Cutting a 16-site piece of the square lattice into fragments: lower bounds in the Hubbard model

The sites, with one orbital each, lie on a square grid:

 1   2   3   4   5
 6   7       8   9
    10  11  12
    13  14  15
        16

The 20 nearest-neighbour bonds are 1–2–3–4–5, 6–7, 8–9, 10–11–12, 13–14–15, 1–6, 2–7, 4–8, 5–9, 7–10, 8–12, 10–13, 11–14, 12–15 and 14–16. The Hamiltonian is H = −t Σ hᵢⱼ + Σ εᵢnᵢ + U Σ nᵢ↑nᵢ↓, where hᵢⱼ = Σσ (c†ᵢσ cⱼσ + h.c.) hops along a bond. Here t = 1 and U = 6, so energies are in units of t. The site energy εᵢ is 2 on sites 2 and 4, and 0 elsewhere.

We bound E₀, the lowest energy of this finite lattice model with 14 electrons, using interacting pieces of at most six sites.

Bounds are rounded outwards (lower ones down, upper ones up, after a tiny safety margin that can shift even round values), unless marked “about”. Gaps and percentages come from the printed numbers.

From above, the best determinant found, with Sᶻ = 1, gives −6.490 and a matrix-product state of bond dimension 200 gives E₀ ≤ −7.683, with a hopping energy of −13.5. For a lower bound, put xᵢ = nᵢ − 1 and qᵢ = xᵢ²/2. Since Σxᵢ = −2, the on-site terms equal 6Σqᵢ + 2x₂ + 2x₄ − 2, and any multiple μ(Σxᵢ + 2) can be subtracted. If H is cut into pieces, E₀ is at least the sum of their lowest eigenvalues, each taken over all electron numbers N and spins S (Anderson's bound).

Start with the bonds. Each term is shared equally among those of the 20 pieces that contain it. Here μ = −2.4, which leaves a constant of 2.8. Like pieces share a row.

piece | how many | N, S | energy ≥
−h₁₂ + 3q₁ + 2q₂ + 1.2x₁ + (22/15)x₂ | 4 | 1, 1/2 | −1.155
−h₁₆ + 3(q₁ + q₆) + 1.2(x₁ + x₆) | 2 | 2, 0 | −1.001
−h₂₇ + 2(q₂ + q₇) + (22/15)x₂ + 0.8x₇ | 2 | 2, 0 | −1.275
−h₆₇ + 3q₆ + 2q₇ + 1.2x₆ + 0.8x₇ | 4 | 2, 0 | −1.119
−h₇,₁₀ + 2(q₇ + q₁₀) + 0.8(x₇ + x₁₀) | 4 | 2, 0 | −1.237
−h₁₁,₁₄ + 2q₁₁ + 1.5q₁₄ + 0.8x₁₁ + 0.6x₁₄ | 1 | 2, 0 | −1.312
−h₁₃,₁₄ + 3q₁₃ + 1.5q₁₄ + 1.2x₁₃ + 0.6x₁₄ | 2 | 2, 0 | −1.197
−h₁₄,₁₆ + 1.5q₁₄ + 6q₁₆ + 0.6x₁₄ + 2.4x₁₆ | 1 | 2, 0 | −0.987

So E₀ ≥ 2.8 − 4×1.155 − 2×1.001 − 2×1.275 − 4×1.119 − 4×1.237 − 1.312 − 2×1.197 − 0.987 = −20.489. The pieces' ground states disagree: ⟨q₂⟩ is 0.149 in {2, 7} but 0.339 in {2, 3} (the symmetry-averaged trial state has 0.326). Moving a little of a term to the piece where it contributes the higher energy raises the sum.

The next table tunes the shares, then adds a free-electron piece that spans the whole graph (its minimum is −Σ|one-electron levels|), and then lets overlapping pieces trade terms Sᵢ·Sⱼ, xᵢxⱼ and longer hops that cancel in the sum. Each entry has its own tuned μ. A piece that lies inside a larger one is dropped. A linking piece is a bond that those rings miss, with its neighbours if that makes at most six.

pieces | how many | sites in each | equal | tuned | free piece | trades | gap/hopping energy | seconds
bonds | 20 | 2 | −20.42 | −19.93 | −14.80 | −14.80 | 53% | 1.1
stars (a site and its neighbours) | 15 | 3–5 | −12.89 | −10.80 | −10.80 | −10.59 | 22% | 3.0
connected triples | 34 | 3 | −15.00 | −13.56 | −12.82 | −12.31 | 34% | 3.1
squares with linking pieces | 9 | 4–6 | −11.18 | −9.60 | −9.60 | −9.38 | 13% | 6.4
connected sets of four | 53 | 4 | −13.55 | −10.12 | −10.12 | −9.80 | 16% | 20
fused squares (joined in pairs where they share a bond) with linking pieces | 8 | 4–6 | −10.85 | −9.36 | −9.36 | −9.14 | 11% | 8.5

For the fused squares with linking pieces, the three steps remove 47%, 0% and 7% of the equal shares' gap. Without the free piece, the tuned bonds do worse than simply dropping U, which gives about −18.09.

Here is a whole certificate on the fused squares with linking pieces, with the shares from the column “tuned” rounded. Here μ = −1.45, which leaves a constant of 0.9. Copies are images under the symmetry (1↔5, 2↔4, 6↔9, 7↔8, 10↔12, 13↔15). A piece's slack is its mean in the symmetry-averaged trial state less its bound.

piece | copies | N, S | energy ≥ | slack
−0.25h₁₂ − 0.7h₂₃ − 0.3(h₂₇ + h₃₄) + 0.5q₁ + 3.2q₂ + 3q₃ + 0.45(q₄ + q₇) + 0.15x₁ + 2x₂ + 0.725x₃ + 0.4x₄ + 0.1x₇ | 2 | 4, 1 | −1.259 | 0.161
−0.75h₁₂ − h₁₆ − 0.35h₂₇ − 0.65h₆₇ + 5.5q₁ + 1.85q₂ + 5.4q₆ + 1.05q₇ + 1.3(x₁ + x₆) + 0.85x₂ + 0.5x₇ | 2 | 4, 0 | −1.299 | 0.126
−0.35(h₂₇ + h₆₇) − h₇,₁₀ − 0.45h₁₀,₁₁ − 0.55h₁₀,₁₃ + 0.5q₂ + 0.6(q₆ + q₁₁) + 4.5q₇ + 4.8q₁₀ + 1.25q₁₃ + 0.2(x₂ + x₁₁) + 0.15x₆ + 0.85x₇ + 0.9x₁₀ + 0.35x₁₃ | 2 | 6, 0 | −1.271 | 0.331
−0.55(h₁₀,₁₁ + h₁₁,₁₂) − 0.45(h₁₀,₁₃ + h₁₂,₁₅) − 0.65h₁₁,₁₄ − 0.5(h₁₃,₁₄ + h₁₄,₁₅) + 1.2(q₁₀ + q₁₂) + 4.65q₁₁ + 3.85(q₁₃ + q₁₅) + 1.7q₁₄ + 0.55(x₁₀ + x₁₂) + x₁₁ + 0.75(x₁₃ + x₁₅) + 0.5x₁₄ | 1 | 5, 1/2 | −1.564 | 0.329
−0.35h₁₁,₁₄ − 0.5(h₁₃,₁₄ + h₁₄,₁₅) − h₁₄,₁₆ + 0.15q₁₁ + 0.9(q₁₃ + q₁₅) + 4.3q₁₄ + 6q₁₆ + 0.05x₁₁ + 0.35(x₁₃ + x₁₅) + 0.95x₁₄ + 1.45x₁₆ | 1 | 4, 0 | −1.095 | 0.169

So E₀ ≥ 0.9 − 2×1.259 − 2×1.299 − 2×1.271 − 1.564 − 1.095 = −9.417. The slacks of all copies add up to 1.734, which is this certificate's gap, and 38% of that lies in the piece on {2, 6, 7, 10, 11, 13} and its image. The best entry in the table of all the cuts gives −9.14 ≤ E₀ ≤ −7.683.